One- and two-photon Jaynes–Cummings model: bounds on ⟨σz⟩

A doublet (σz = ±1, σ₊ = σ₋† = |↑⟩⟨↓|) couples to an untruncated oscillator a. In units of a's quantum,
H = a†a + 0.5σz + 0.2(a²σ₊ + a†²σ₋) + (aσ₊ + a†σ₋).
Enclose ⟨σz⟩ in the lowest of the states that H connects to |1,↓⟩ (one quantum).

Bounds are rounded outwards (lower ones down, upper ones up), and pivots are rounded down. Widths come from the printed numbers.

a²σ₊ annihilates |1,↓⟩, and aσ₊ and a†²σ₋ alternately generate |1,↓⟩, |0,↑⟩, |2,↓⟩, |1,↑⟩, |3,↓⟩, …. In this chain d(n) = ⟨n|H|n⟩ and β(n) = ⟨n−1|H|n⟩², counting sites from 0.
|j+1,↓⟩: d(2j) = (j+1) − 0.5 = j + 0.5, β(2j) = 0.04j(j+1).
|j,↑⟩: d(2j+1) = j + 0.5, β(2j+1) = j+1.
Thus d = 0.5, 0.5, 1.5, 1.5, 2.5, 2.5, 3.5, 3.5, … and β = 0, 1, 0.08, 2, 0.24, 3, 0.48, 4, ….

The lowest state is a trial state for H + εσz, whose lowest level therefore obeys E(ε) ≤ E(0) + ε⟨σz⟩. So E(0) is needed from above, and E(±ε) from below. The state ψ = (48, −50, 14, −10, 2, −1) has Σψ² = 5105 and Σdψ² = 1152 + 1250 + 294 + 150 + 10 + 2.5 = 2858.5, and the links subtract 2(2400√1 + 700√0.08 + 140√2 + 20√0.24 + 2√3) ≥ 5618.48, so ⟨H⟩ ≤ (2858.5 − 5618.48)/5105 ≤ −0.5406. Its own value of σz, (−2304 + 2500 − 196 + 100 − 4 + 1)/5105 ≈ 0.0190, is no bound.

For ε = 0.05, d(2j) = j + 0.45 and d(2j+1) = j + 0.55. For any weight q > 0, a link can lower the energy by at most qψ(n)² + (β/q)ψ(n−1)², by a completed square. So H ≥ diag R, with R(n) = d(n) − q(n) − β(n+1)/q(n+1) and q(0) = 0. The weights q(2j) = 0.5(j+1) and q(2j+1) = 0.8(j+1) give, for n ≥ 1,
R(2j) = j + 0.45 − 0.5(j+1) − 1.25 = 0.5j − 1.3,
R(2j+1) = j + 0.55 − 0.8(j+1) − 0.08(j+1) = 0.12j − 0.33.
Beyond site 5, R(n) ≥ R(7) = 0.03 ≥ x = −0.5412, so there the pivots of H − x, eliminated inwards by p(n) = d(n) − x − β(n+1)/p(n+1), are at least q(n). From q(6) = 2, rounding down:
p(5): 3.0912 − 0.48/2 → 2.8512
p(4): 2.9912 − 3/2.8512 → 1.939
p(3): 2.0912 − 0.24/1.939 → 1.9674
p(2): 1.9912 − 2/1.9674 → 0.9746
p(1): 1.0912 − 0.08/0.9746 → 1.0091
p(0): 0.9912 − 1/1.0091 → 0.0002
All are positive, so E(0.05) ≥ −0.5412.

For ε = −0.05, d(2j) = j + 0.55 and d(2j+1) = j + 0.45. The same q gives R(2j) = 0.5j − 1.2 and R(2j+1) = 0.12j − 0.43. Beyond site 5, R(n) ≥ R(7) = −0.07 ≥ x = −0.5431, and from q(6) = 2:
p(5): 2.9931 − 0.48/2 → 2.7531
p(4): 3.0931 − 3/2.7531 → 2.0034
p(3): 1.9931 − 0.24/2.0034 → 1.8733
p(2): 2.0931 − 2/1.8733 → 1.0254
p(1): 0.9931 − 0.08/1.0254 → 0.915
p(0): 1.0931 − 1/0.915 → 0.0002
So E(−0.05) ≥ −0.5431.

Hence ⟨σz⟩ ≥ (−0.5412 + 0.5406)/0.05 = −0.012 and ⟨σz⟩ ≤ (−0.5406 + 0.5431)/0.05 = 0.05. With more digits in the energies:
last site kept | ε | lower | upper | width/range of σz
2 | ±0.1 | −0.38 | 0.35 | 0.37
2 | ±0.01 | −3.14 | 3.11 | 3.1
2 | ±0.001 | −31.2 | 31.2 | 31
5 | ±0.1 | −0.030 | 0.067 | 0.049
5 | ±0.01 | 0.003 | 0.035 | 0.016
5 | ±0.001 | −0.09 | 0.13 | 0.11
11 | ±0.1 | −0.029 | 0.066 | 0.048
11 | ±0.01 | 0.0140 | 0.0235 | 0.0048
11 | ±0.001 | 0.01832 | 0.01927 | 4.8e-4

The curvature −E″(0) ≈ 0.94 adds about 0.94|ε| to the width at small ε, while errors in the energies are divided by |ε|. From the row with last site 11 and ε = ±0.001, 0.01832 ≤ ⟨σz⟩ ≤ 0.01927.